Example 1. Bounds on the energy as N–C–H3 changes: the anion CH₂N⁻ (SMILES [CH-]=N) with its N–C–H3 angle at 105°, in 6-31G

The anion CH₂N⁻ (SMILES [CH-]=N), with its N–C–H3 angle set to 105°. Its nuclei are fixed at these points, in Å:
C −0.017 −0.71 0
N 0.266 0.535 0
H3 −1.261 −0.757 0
H4 −0.5 1.271 0
We keep 12 electrons in 20 localized RHF/6-31G orbitals, and freeze 4 core electrons. They are 6 filled, 4 empty valence and 10 outer. We vary N–C–H3, and find the orbitals anew at each point.

At each point H is the Hamiltonian in those orbitals, defined by its integrals rounded to doubles, and E₀ is its lowest singlet energy, in this finite basis and not the continuum. Energies are in millihartree, measured from −93.28520 hartree. Hartree–Fock means the solution that our iterations reach, which need not be the lowest. Bounds are proved, rounding errors included, and other numbers are only computed. The bounds are rounded outwards, and the windows between them come from the printed numbers. A solve can stop short of its optimum, usually by under 0.1 millihartree, so two solves of the same program can differ slightly.

A lower bound L comes from a semidefinite program that writes H − L as a sum of squares, plus terms that vanish at this electron number and spin. The P, Q and G conditions supply the squares O†O in which O is a sum of terms a_p a_q (P), of terms a†_p a†_q (Q), or of terms a†_p a_q and a constant (G). The T2′ condition supplies (C + u)†(C + u) + (C + v)(C + v)†, whose three-body parts cancel. Here C is a sum of cubic terms a†_p a_q a_r, and u and v are sums of single annihilators. The T1 condition supplies C†C + CC† with C a sum of terms a_p a_q a_r. For a singlet, T1 and T2′ each split by the spin of C, into a doublet and a quartet part. The quartet part of T2′ has no u or v, so it is plain T2. The dual program minimizes the energy over one- and two-electron density matrices that give the vanishing terms a zero mean and no allowed square a negative one. No real state need have these relaxed density matrices. A square's mean is a quadratic form in its coefficients, so each condition says that this form's matrix has no negative eigenvalue. To write it, we normal-order the terms with respect to Hartree–Fock, and count distinct products of spin-orbital operators as orthonormal.

In the tables of lower bounds, each row adds its own conditions to P, Q and G. T2′ there means its doublet part. Some rows restrict the index triples pqr of C, but not u and v. Occupied means filled in Hartree–Fock, and outer orbitals are the empty ones beyond the valence shells. Before the bound comes the lowest eigenvalue of the added matrix at the relaxed density matrices of P, Q and G (in the last row, of T1 and the T2 quartet at those of T2′), in thousandths. A negative eigenvalue is a violation, and any above −0.05 is shown as 0.

Upper bounds come from selected-CI trial states of up to about a million determinants. For each state we try two or more choices of orbitals and starting point, suggested by a rough solve with the whole T2′ doublet, and keep the most promising. The number in brackets after each upper bound is the state's second-order perturbation correction, which estimates how far the bound is from the truth, unless the search has missed a lower state. Where a second-order correction has too many terms to sum, we estimate it from a random sample of them. After the rough solve, each solve starts near the trial state's density matrices or from an earlier solution, so a relaxed value that hardly affects the lower bound can stay too close to the trial state's.

To gauge the correlation, we look at some of the strongest pair excitations, which move both electrons of a filled orbital i to an empty one a. Each couples to Hartree–Fock by K = (ia|ia) and lies Δ above it, so mixing in that one alone changes the energy by Δ/2 − √(Δ²/4 + K²). We also test some standard approximations, for the same H, against the bounds, and round them towards the bounds. The Hartree–Fock and coupled-cluster equations have several solutions, and we give the ones that our iterations reach. Our Hartree–Fock solution need not be the lowest, and the approximations' errors depend on it. A leading U means that the method starts from unrestricted Hartree–Fock. Such a method mixes spins, so it may describe a lower state of another spin. We seek an unrestricted Hartree–Fock solution from ten random starts, go on with the most promising, and give it wherever it converges to more than 0.1 below the restricted one. We discard a search that doesn't converge, even if it has already gone far lower.

At 85°, where the nuclei that differ from the full geometry above are at H3 −1.203 −0.328 0.
Hartree–Fock gives 39.7.
Pair excitations: πz(C–N) → πz*(C–N) has K = 140 and Δ = 785, which give −24.2; σ(N–H4) → σ*(N–H4) has K = 177 and Δ = 1725, which give −18.0.
Approximations: MP2 −159.9, CCSD −179.1, CCSD(T) −185.9.
The trial state has the natural occupations …, 1.94, 1.92, 0.08, 0.05, …, and gives E₀ ≤ −186.4 (−0.46).
conditions | T2′ triples | lowest eigenvalue | E₀ ≥ | window
P, Q and G alone | 0 | – | −252.7 | 66.3
T2 quartet | – | −12.2 | −228.4 | 42.0
T2′ with p empty and q and r occupied, or the reverse | 1680 | −19.5 | −229.1 | 42.7
T2′ with at least two indices occupied | 1728 | −20.5 | −222.2 | 35.8
T2′ with no outer index | 1000 | −21.6 | −236.9 | 50.5
T2′ in full | 8000 | −37.2 | −189.0 | 2.6
T2′, T1 and the T2 quartet | – | −0.2 | −189.0 | 2.6
Too high: MP2 by at least 26.5, CCSD by at least 7.3 and CCSD(T) by at least 0.5.

At 105°.
Hartree–Fock gives 0.0.
Pair excitations: πz(C–N) → πz*(C–N) has K = 138 and Δ = 790, which give −23.4; σ(N–H4) → σ*(N–H4) has K = 175 and Δ = 1714, which give −17.7.
Approximations: MP2 −198.2, CCSD −216.6, CCSD(T) −223.4.
The trial state has the natural occupations …, 1.94, 1.92, 0.08, 0.05, …, and gives E₀ ≤ −224.0 (−0.51).
conditions | T2′ triples | lowest eigenvalue | E₀ ≥ | window
P, Q and G alone | 0 | – | −290.1 | 66.1
T2 quartet | – | −12.6 | −265.5 | 41.5
T2′ with p empty and q and r occupied, or the reverse | 1680 | −19.2 | −266.1 | 42.1
T2′ with at least two indices occupied | 1728 | −21.1 | −259.1 | 35.1
T2′ with no outer index | 1000 | −21.3 | −273.6 | 49.6
T2′ in full | 8000 | −36.2 | −226.6 | 2.6
T2′, T1 and the T2 quartet | – | −0.2 | −226.6 | 2.6
Too high: MP2 by at least 25.8, CCSD by at least 7.4 and CCSD(T) by at least 0.6.

At 125°, where the nuclei that differ from the full geometry above are at H3 −1.17 −1.18 0.
Hartree–Fock gives 5.7.
Pair excitations: πz(C–N) → πz*(C–N) has K = 137 and Δ = 799, which give −22.8; σ(N–H4) → σ*(N–H4) has K = 174 and Δ = 1705, which give −17.6.
Approximations: MP2 −195.1, CCSD −213.2, CCSD(T) −220.5.
The trial state has the natural occupations …, 1.94, 1.92, 0.08, 0.05, …, and gives E₀ ≤ −221.0 (−0.59).
conditions | T2′ triples | lowest eigenvalue | E₀ ≥ | window
P, Q and G alone | 0 | – | −289.7 | 68.7
T2 quartet | – | −13.1 | −264.1 | 43.1
T2′ with p empty and q and r occupied, or the reverse | 1680 | −19.8 | −265.8 | 44.8
T2′ with at least two indices occupied | 1728 | −23.5 | −258.6 | 37.6
T2′ with no outer index | 1000 | −23.2 | −272.6 | 51.6
T2′ in full | 8000 | −37.4 | −224.0 | 3.0
T2′, T1 and the T2 quartet | – | −0.3 | −224.0 | 3.0
Too high: MP2 by at least 25.9, CCSD by at least 7.8 and CCSD(T) by at least 0.5.

At 145°, where the nuclei that differ from the full geometry above are at H3 −0.939 −1.546 0.
Hartree–Fock gives 40.3, and unrestricted 40.1 with ⟨S²⟩ = 0.11.
Pair excitations: πz(C–N) → πz*(C–N) has K = 136 and Δ = 803, which give −22.4; σ(N–H4) → σ*(N–H4) has K = 172 and Δ = 1699, which give −17.2.
Approximations: MP2 −164.9, CCSD −183.6, CCSD(T) −191.5, UMP2 −162.7, UCCSD −183.5, UCCSD(T) −191.4.
The trial state has the natural occupations …, 1.93, 1.92, 0.08, 0.06, …, and gives E₀ ≤ −192.1 (−0.69).
conditions | T2′ triples | lowest eigenvalue | E₀ ≥ | window
P, Q and G alone | 0 | – | −264.7 | 72.6
T2 quartet | – | −14.6 | −238.0 | 45.9
T2′ with p empty and q and r occupied, or the reverse | 1680 | −20.8 | −241.8 | 49.7
T2′ with at least two indices occupied | 1728 | −24.7 | −234.5 | 42.4
T2′ with no outer index | 1000 | −25.3 | −247.1 | 55.0
T2′ in full | 8000 | −39.8 | −195.5 | 3.4
T2′, T1 and the T2 quartet | – | −0.4 | −195.5 | 3.4
Too high: MP2 by at least 27.2, CCSD by at least 8.5, CCSD(T) by at least 0.6, UMP2 by at least 29.4, UCCSD by at least 8.6 and UCCSD(T) by at least 0.7.

At 165°, where the nuclei that differ from the full geometry above are at H3 −0.597 −1.811 0.
Hartree–Fock gives 87.4, and unrestricted 83.9 with ⟨S²⟩ = 0.48.
Pair excitations: πz(C–N) → πz*(C–N) has K = 137 and Δ = 795, which give −22.9; σ(C–H3) → σ*(C–H3) has K = 158 and Δ = 1394, which give −17.7.
Approximations: MP2 −119.2, CCSD −139.9, CCSD(T) −148.2, UMP2 −114.0, UCCSD −139.4, UCCSD(T) −147.5.
The trial state has the natural occupations …, 1.92, 1.92, 0.09, 0.07, …, and gives E₀ ≤ −148.9 (−0.77).
conditions | T2′ triples | lowest eigenvalue | E₀ ≥ | window
P, Q and G alone | 0 | – | −226.4 | 77.5
T2 quartet | – | −17.6 | −198.5 | 49.6
T2′ with p empty and q and r occupied, or the reverse | 1680 | −21.5 | −206.8 | 57.9
T2′ with at least two indices occupied | 1728 | −25.3 | −197.8 | 48.9
T2′ with no outer index | 1000 | −26.4 | −207.8 | 58.9
T2′ in full | 8000 | −43.8 | −152.8 | 3.9
T2′, T1 and the T2 quartet | – | −0.5 | −152.8 | 3.9
Too high: MP2 by at least 29.7, CCSD by at least 9.0, CCSD(T) by at least 0.7, UMP2 by at least 34.9, UCCSD by at least 9.5 and UCCSD(T) by at least 1.4.

At 180°, where the nuclei that differ from the full geometry above are at H3 −0.293 −1.924 0.
Hartree–Fock gives 110.5, and unrestricted 105.9 with ⟨S²⟩ = 0.57.
Pair excitations: πz(C–N) → πz*(C–N) has K = 139 and Δ = 783, which give −23.9; σ(C–H3) → σ*(C–H3) has K = 157 and Δ = 1418, which give −17.2.
Approximations: MP2 −91.7, CCSD −113.3, CCSD(T) −120.8, UMP2 −87.6, UCCSD −113.0, UCCSD(T) −120.0.
The trial state has the natural occupations …, 1.92, 1.91, 0.09, 0.06, …, and gives E₀ ≤ −121.7 (−0.62).
conditions | T2′ triples | lowest eigenvalue | E₀ ≥ | window
P, Q and G alone | 0 | – | −202.3 | 80.6
T2 quartet | – | −20.3 | −173.5 | 51.8
T2′ with p empty and q and r occupied, or the reverse | 1680 | −18.4 | −187.8 | 66.1
T2′ with at least two indices occupied | 1728 | −25.7 | −175.3 | 53.6
T2′ with no outer index | 1000 | −27.7 | −182.2 | 60.5
T2′ in full | 8000 | −46.9 | −125.4 | 3.7
T2′, T1 and the T2 quartet | – | −0.3 | −125.4 | 3.7
Too high: MP2 by at least 30.0, CCSD by at least 8.4, CCSD(T) by at least 0.9, UMP2 by at least 34.1, UCCSD by at least 8.7 and UCCSD(T) by at least 1.7.

The best bounds put the energy relative to 105° in these intervals.
point | at least | at most
85° | 35.0 | 40.2
125° | 0.0 | 5.6
145° | 28.5 | 34.5
165° | 71.2 | 77.7
180° | 98.6 | 104.9
They prove that the lowest of these points is 105° or 125°, but don't decide which.

Example 2. Bounds on the energy as C–H3 changes: aminocarbene, in 6-31G

The definitions and methods carry over from above, with every symbol now referring to this example.

Aminocarbene (CH₃N, SMILES [CH]N). Its nuclei are fixed at these points, in Å:
C 0.189 −0.753 0
N −0.027 0.523 0
H3 −0.777 −1.298 0
H4 −0.934 1.004 0
H5 0.769 1.15 0
We keep 12 electrons in 22 localized RHF/6-31G orbitals, and freeze 4 core electrons. They are 6 filled, 5 empty valence and 11 outer. We vary C–H3, and find the orbitals anew at each point.

Energies are in millihartree, measured from −93.93404 hartree.

Our Hartree–Fock solution need not be the lowest, and the approximations' errors depend on it.

At 1.11 Å.
Hartree–Fock gives 0.0.
Pair excitations: σ(N–H4) → σ*(N–H4) has K = 171 and Δ = 1880, which give −15.4; σ(N–H5) → σ*(N–H5) has K = 171 and Δ = 1893, which give −15.3.
Approximations: MP2 −183.9, CCSD −206.7, CCSD(T) −211.9.
The trial state has the natural occupations …, 1.95, 1.95, 0.06, 0.03, …, and gives E₀ ≤ −212.3 (−0.47).
conditions | T2′ triples | lowest eigenvalue | E₀ ≥ | window
P, Q and G alone | 0 | – | −276.0 | 63.7
T2 quartet | – | −11.3 | −250.2 | 37.9
T2′ with at least one index occupied | 6552 | −31.2 | −217.2 | 4.9
T2′ in full | 10648 | −31.7 | −214.6 | 2.3
T2′, T1 and the T2 quartet | – | −0.1 | −214.6 | 2.3
Too high: MP2 by at least 28.4, CCSD by at least 5.6 and CCSD(T) by at least 0.4.

At 1.30 Å, where the nuclei that differ from the full geometry above are at H3 −0.944 −1.39 0.
Hartree–Fock gives 16.2.
Pair excitations: σ(C–H3) → σ*(C–H3) has K = 161 and Δ = 1266, which give −20.2; σ(N–H4) → σ*(N–H4) has K = 171 and Δ = 1880, which give −15.4.
Approximations: MP2 −171.6, CCSD −196.1, CCSD(T) −201.7.
The trial state has the natural occupations …, 1.95, 1.94, 0.06, 0.04, …, and gives E₀ ≤ −202.1 (−0.50).
conditions | T2′ triples | lowest eigenvalue | E₀ ≥ | window
P, Q and G alone | 0 | – | −267.5 | 65.4
T2 quartet | – | −12.2 | −241.2 | 39.1
T2′ with at least one index occupied | 6552 | −34.9 | −207.3 | 5.2
T2′ in full | 10648 | −35.5 | −204.5 | 2.4
T2′, T1 and the T2 quartet | – | −0.1 | −204.5 | 2.4
Too high: MP2 by at least 30.5, CCSD by at least 6.0 and CCSD(T) by at least 0.4.

At 1.55 Å, where the nuclei that differ from the full geometry above are at H3 −1.161 −1.513 0.
Hartree–Fock gives 54.2.
Pair excitations: σ(C–H3) → σ*(C–H3) has K = 159 and Δ = 894, which give −27.4; σ(N–H4) → σ*(N–H4) has K = 170 and Δ = 1880, which give −15.2.
Approximations: MP2 −138.7, CCSD −166.8, CCSD(T) −173.1.
The trial state has the natural occupations …, 1.95, 1.91, 0.09, 0.06, …, and gives E₀ ≤ −173.6 (−0.54).
conditions | T2′ triples | lowest eigenvalue | E₀ ≥ | window
P, Q and G alone | 0 | – | −240.8 | 67.2
T2 quartet | – | −14.3 | −214.3 | 40.7
T2′ with at least one index occupied | 6552 | −38.9 | −179.4 | 5.8
T2′ in full | 10648 | −39.6 | −176.2 | 2.6
T2′, T1 and the T2 quartet | – | −0.1 | −176.2 | 2.6
Too high: MP2 by at least 34.9, CCSD by at least 6.8 and CCSD(T) by at least 0.5.

At 1.85 Å, where the nuclei that differ from the full geometry above are at H3 −1.423 −1.66 0.
Hartree–Fock gives 99.9, and unrestricted 82.3 with ⟨S²⟩ = 0.61.
Pair excitations: σ(C–H3) → σ*(C–H3) has K = 156 and Δ = 639, which give −36.1; σ(N–H4) → σ*(N–H4) has K = 169 and Δ = 1881, which give −15.1.
Approximations: MP2 −99.7, CCSD −134.1, CCSD(T) −142.1, UMP2 −90.4, UCCSD −133.1, UCCSD(T) −140.9.
The trial state has the natural occupations …, 1.95, 1.83, 0.17, 0.06, …, and gives E₀ ≤ −142.5 (−0.66).
conditions | T2′ triples | lowest eigenvalue | E₀ ≥ | window
P, Q and G alone | 0 | – | −211.6 | 69.1
T2 quartet | – | −17.2 | −184.9 | 42.4
T2′ with at least one index occupied | 6552 | −41.2 | −149.1 | 6.6
T2′ in full | 10648 | −42.3 | −145.5 | 3.0
T2′, T1 and the T2 quartet | – | −0.2 | −145.5 | 3.0
Too high: MP2 by at least 42.8, CCSD by at least 8.4, CCSD(T) by at least 0.4, UMP2 by at least 52.1, UCCSD by at least 9.4 and UCCSD(T) by at least 1.6.

At 2.25 Å, where the nuclei that differ from the full geometry above are at H3 −1.771 −1.857 0.
Hartree–Fock gives 151.3, and unrestricted 91.7 with ⟨S²⟩ = 0.89.
Pair excitations: σ(C–H3) → σ*(C–H3) has K = 153 and Δ = 472, which give −45.3; σ(N–H4) → σ*(N–H4) has K = 167 and Δ = 1885, which give −14.7.
Approximations: MP2 −58.4, CCSD −104.1, CCSD(T) −115.8, UMP2 −73.8, UCCSD −103.7, UCCSD(T) −111.8.
The trial state has the natural occupations …, 1.95, 1.64, 0.35, 0.06, …, and gives E₀ ≤ −115.3 (−0.83).
conditions | T2′ triples | lowest eigenvalue | E₀ ≥ | window
P, Q and G alone | 0 | – | −186.1 | 70.8
T2 quartet | – | −20.1 | −159.6 | 44.3
T2′ with at least one index occupied | 6552 | −40.7 | −123.2 | 7.9
T2′ in full | 10648 | −42.3 | −118.8 | 3.5
T2′, T1 and the T2 quartet | – | −0.2 | −118.8 | 3.5
Too high: MP2 by at least 56.9, CCSD by at least 11.2, UMP2 by at least 41.5, UCCSD by at least 11.6 and UCCSD(T) by at least 3.5. Between the bounds or within 0.1 of them: CCSD(T).

At 2.75 Å, where the nuclei that differ from the full geometry above are at H3 −2.207 −2.102 0.
Hartree–Fock gives 200.8, and unrestricted 93.9 with ⟨S²⟩ = 0.98.
Pair excitations: σ(C–H3) → σ*(C–H3) has K = 155 and Δ = 381, which give −55.1; σ(N–H4) → σ*(N–H4) has K = 165 and Δ = 1890, which give −14.3.
Approximations: MP2 −24.7, CCSD −85.2, CCSD(T) −106.3, UMP2 −69.2, UCCSD −91.2, UCCSD(T) −96.7.
The trial state has the natural occupations …, 1.95, 1.39, 0.61, 0.06, …, and gives E₀ ≤ −100.1 (−0.79).
conditions | T2′ triples | lowest eigenvalue | E₀ ≥ | window
P, Q and G alone | 0 | – | −171.2 | 71.1
T2 quartet | – | −21.4 | −145.3 | 45.2
T2′ with at least one index occupied | 6552 | −39.5 | −108.9 | 8.8
T2′ in full | 10648 | −41.4 | −103.7 | 3.6
T2′, T1 and the T2 quartet | – | −0.3 | −103.7 | 3.6
Too low: CCSD(T) by at least 2.6. Too high: MP2 by at least 75.4, CCSD by at least 14.9, UMP2 by at least 30.9, UCCSD by at least 8.9 and UCCSD(T) by at least 3.4.

The best bounds put the energy relative to 1.11 Å in these intervals.
point | at least | at most
1.30 Å | 7.8 | 12.5
1.55 Å | 36.1 | 41.0
1.85 Å | 66.8 | 72.1
2.25 Å | 93.5 | 99.3
2.75 Å | 108.6 | 114.5
They prove that 1.11 Å is the lowest of these points.